8 repelling beads joined by 11 springs

Classical beads a to h move in three dimensions. Each of the springs ab, ae, bc, bf, bh, cd, ce, cf, ef, eh, fg has the energy r²/2, and each of the 28 pairs of beads adds 1/r, r being their distance. Springs can cross. Enclose the lowest energy E₀.

Bounds are rounded outwards (lower ones down, upper ones up), the best c down, and energies in other dimensions up. Unless stated otherwise, gaps come from the printed bounds.

For any w > 0, 1/r ≥ m(w) − wr²/2 with m = (3/2)w^(1/3), and equality at w = 1/r³. Giving each pair a weight w leaves Σ m(w) plus a quadratic form in the positions, with the matrix Ω = L − L(w), where L is the springs' graph Laplacian and L(w) that of the weights. So Ω ⪰ 0 proves E₀ ≥ Σ m(w).

Equal weights. The degrees are 2, 4, 4, 1, 4, 4, 1, 2, and det(λ − L) = λ(λ − 2)(λ − 4)(λ² − 6λ + 4)(λ³ − 10λ² + 26λ − 16). Its lowest nonzero root, 0.76393, must cover the eigenvalue 8w of L(w), so w = 0.09549 (rounded down) and E₀ ≥ 19.19.

Paths. There are 11, 12, 5 pairs at graph distances D = 1, 2, 3. Try w = c/D³. By Cauchy–Schwarz a pair's r² is at most D times the sum of r² along a shortest path, so it loads each spring there by c/D², shared equally among such paths. The loads, divided by c, are
cd fg: 1 + 3/4 + 3/9 = 2.0833
bc bf ce ef: 1 + (9/4)/4 + 1/9 = 1.6736
cf: 1 + 2/4 + 1/9 = 1.6111
ab ae bh eh: 1 + (7/4)/4 + 1/9 = 1.5486
Loads up to 1 keep Ω ⪰ 0, so c ≈ 0.4800. The unrounded c gives m ≈ 1.1745, 0.5872, 0.3915 and E₀ ≥ 21.92. Testing Ω directly allows c = 0.5714, for 23.23.

Free weights. E is convex in the Gram matrix of the beads, so its minimum in 7 dimensions is easy to find, and its unrounded distances give the best w, here rounded down.
pairs | D | r | w | m | r in 3D
ab ae bh eh | 1 | 1.204 | 0.573 | 1.2459 | 1.20
bc bf ce ef | 1 | 1.228 | 0.54 | 1.2215 | 1.24
cd fg | 1 | 1.328 | 0.426 | 1.1287 | 1.33
cf | 1 | 1.150 | 0.657 | 1.3040 | 1.12
ac af ch fh | 2 | 1.944 | 0.136 | 0.7714 | 1.77–2.18
ah | 2 | 1.574 | 0.256 | 0.9524 | 1.48
bd bg de eg | 2 | 2.456 | 0.0675 | 0.6107 | 2.47
be | 2 | 1.069 | 0.818 | 1.4028 | 1.06
cg df | 2 | 2.339 | 0.0781 | 0.6412 | 2.29
ad ag dh gh | 3 | 3.086 | 0.034 | 0.4859 | 2.76–3.50
dg | 3 | 3.225 | 0.0298 | 0.4650 | 3.12
Ω has the diagonal 0.258, 0.821, 1.487, 0.263, 0.821, 1.487, 0.263, 0.258, and exact elimination finds only the positive pivots 0.258, 0.114, 0.932, 0.002, 0.005, 0.01, 0.0006. So E₀ ≥ 25.005. Weights of 14 digits (<0.01 s) give 25.013, and with the best of 150 descents in 3D,
25.013 ≤ E₀ ≤ 25.084.

Relative to the upper bound, the gap is 23% with equal weights, 13% with paths, 7.4% with the best c and 0.28% with free weights. The relaxed optimum spans 4 dimensions (numerically), with Σx² = 7.20, 5.86, 1.24, 0.571 along its principal axes. The trial has Σx² = 7.87, 6.60, 0.564. Of the gap, from unrounded values, 0.9% is the quadratic form Ω, and the tangents lose 99.1%, led by the rows of ac (50.6%), ad (39.4%) and ah (5.5%). The best energies found in 1D (31.203) and in 2D (25.537) obey the same bound.